Weighted Anderson clusters for the spin-3/2 Heisenberg asymmetric sawtooth chain with biquadratic exchange

Each cell n ∈ ℤ has spins aₙ and bₙ of length 3/2 (ħ = 1), and

H = Σₙ [−aₙ·bₙ + 0.5 bₙ·aₙ₊₁ + 2 aₙ·aₙ₊₁ − 0.1 (aₙ·bₙ)² + 0.05 (bₙ·aₙ₊₁)² + 0.2 (aₙ·aₙ₊₁)²].

Bound the ground-state energy per cell, e, by sharing each coupling among its copies in a finite cluster, equally and then optimally.

Gaps come from the printed, rounded bounds.

If the translates of K add up to H, then e is at least K's lowest level. All bounds are verified and rounded outwards. On the consecutive sites a₁, b₁, a₂, equal shares give

K = −a₁·b₁ + (1/2) b₁·a₂ + 2 a₁·a₂ − (1/10) (a₁·b₁)² + (1/20) (b₁·a₂)² + (1/5) (a₁·a₂)².

For total spin 3/2, with a₁ + b₁ of length 0, 1, 2 or 3, the matrix is [[225/64, −57√3/32, 3√5/8, 0], [−57√3/32, 165/64, −12√15/25, 3√21/40], [3√5/8, −12√15/25, −543/320, −99√35/800], [0, 3√21/40, −99√35/800, −2499/320]]. The sectors of K begin at −3.704 for total spin ½ (2 multiplets), −7.8991 for 3/2 (4), −6.271 for 5/2 (3), −2.935 for 7/2 (2) and 1323/320 ≈ 4.134 for 9/2 (1). So e ≥ −7.900.

On the consecutive sites a₁, b₁, a₂, b₂, a₃ (written a₁…a₃), equal shares give

K = −(1/2) (a₁·b₁ + a₂·b₂) + (1/4) (b₁·a₂ + b₂·a₃) + a₁·a₂ + a₂·a₃ − (1/20) [(a₁·b₁)² + (a₂·b₂)²] + (1/40) [(b₁·a₂)² + (b₂·a₃)²] + (1/10) [(a₁·a₂)² + (a₂·a₃)²].

The lowest sectors of K begin at −6.590 for total spin ½ (20 multiplets), −7.5205 for 3/2 (34), −7.146 for 5/2 (36) and −6.541 for 7/2 (30). So e ≥ −7.521.

The lowest multiplet has ⟨a₁·b₁⟩ = 2.217 and ⟨a₂·b₂⟩ = 2.232; ⟨b₁·a₂⟩ = −2.44 and ⟨b₂·a₃⟩ = −2.91; ⟨a₁·a₂⟩ = −2.82 and ⟨a₂·a₃⟩ = −2.88; ⟨(a₁·b₁)²⟩ = 5.015 and ⟨(a₂·b₂)²⟩ = 5.047; ⟨(b₁·a₂)²⟩ = 7.73 and ⟨(b₂·a₃)²⟩ = 9.38; ⟨(a₁·a₂)²⟩ = 8.97 and ⟨(a₂·a₃)²⟩ = 9.17. To first order, moving part of a positive coupling to a copy with a higher mean, or of a negative coupling to a copy with a lower mean, raises the level, though the joint optimum need not follow this for every copy. Optimizing and rounding gives

K = 0.18 a₁·b₁ − 1.18 a₂·b₂ + 0.5 b₁·a₂ + a₁·a₂ + a₂·a₃ − 0.2 (a₁·b₁)² + 0.1 (a₂·b₂)² + 0.02 (b₁·a₂)² + 0.03 (b₂·a₃)² + 0.1 (a₁·a₂)² + 0.1 (a₂·a₃)².

The lowest sectors of K begin at −7.134 for total spin ½, −7.458 for 3/2, −7.093 for 5/2 and −6.479 for 7/2. So e ≥ −7.458.

Matrix-product states of bond dimension χ give e ≤ −7.061 (χ = 2), −7.139 (χ = 4), −7.173 (χ = 8), −7.182 (χ = 16) and −7.184 (χ = 32 to 48). For 6 of the 9 clusters tried, picked by their results, the table has the lower bound with equal shares, that level's total spin, and the bound with optimized shares. A gap is the distance to −7.184 as a fraction of that bound's depth below the infinite-temperature energy of 45/64.

cluster | spins | states | equal shares | total spin | gap | optimized | gap | time
a₁b₁a₂ | 3 | 64 | −7.900 | 3/2 | 9.1% | −7.900 | 9.1% | 0.01 s
a₁…b₂ | 4 | 256 | −7.900 | 0 | 9.1% | −7.900 | 9.1% | 0.01 s
a₁…a₃ | 5 | 1024 | −7.521 | 3/2 | 4.3% | −7.458 | 3.5% | 0.1 s
a₁…b₃ | 6 | 4096 | −7.419 | 3 | 3.0% | −7.349 | 2.1% | 0.5 s
b₁…a₄ | 6 | 4096 | −7.533 | 0 | 4.4% | −7.458 | 3.5% | 1 s
a₁…a₄ | 7 | 16384 | −7.417 | 3/2 | 3.0% | −7.312 | 1.6% | 6 s

So −7.312 ≤ e ≤ −7.184. The lower bound comes from the row a₁…a₄, by a separate certificate that is not printed.

On a₁…a₄, the rounded shares below, listed from left to right, prove e ≥ −7.313. This cluster's −7.312 in the table above uses the shares before rounding. At the optimum, some state of the lowest level gives all copies of a term one mean. The means are uncertified.

term | copies' means at equal shares | new shares | common mean at the optimum | trial state
aₙ·bₙ | 2.22, 2.22, 2.20 | 0.19, −0.27, −0.92 | 2.212 | 2.200
bₙ·aₙ₊₁ | −2.51, −2.49, −2.89 | 0.35, 0.22, −0.07 | −2.605 | −2.522
aₙ·aₙ₊₁ | −2.86, −2.59, −2.91 | 0.49, 1.03, 0.48 | −2.713 | −2.644
(aₙ·bₙ)² | 5.02, 5.02, 5.00 | −0.02, 0.13, −0.21 | 5.011 | 4.994
(bₙ·aₙ₊₁)² | 7.96, 7.88, 9.27 | 0.01, 0.03, 0.01 | 8.258 | 8.000
(aₙ·aₙ₊₁)² | 9.15, 8.12, 9.31 | 0.04, 0.1, 0.06 | 8.578 | 8.314

Periodic rings have the uncertified energies per cell −5.5867 for 3 cells (above [−7.312, −7.184]) and −7.3065 for 4 (inside).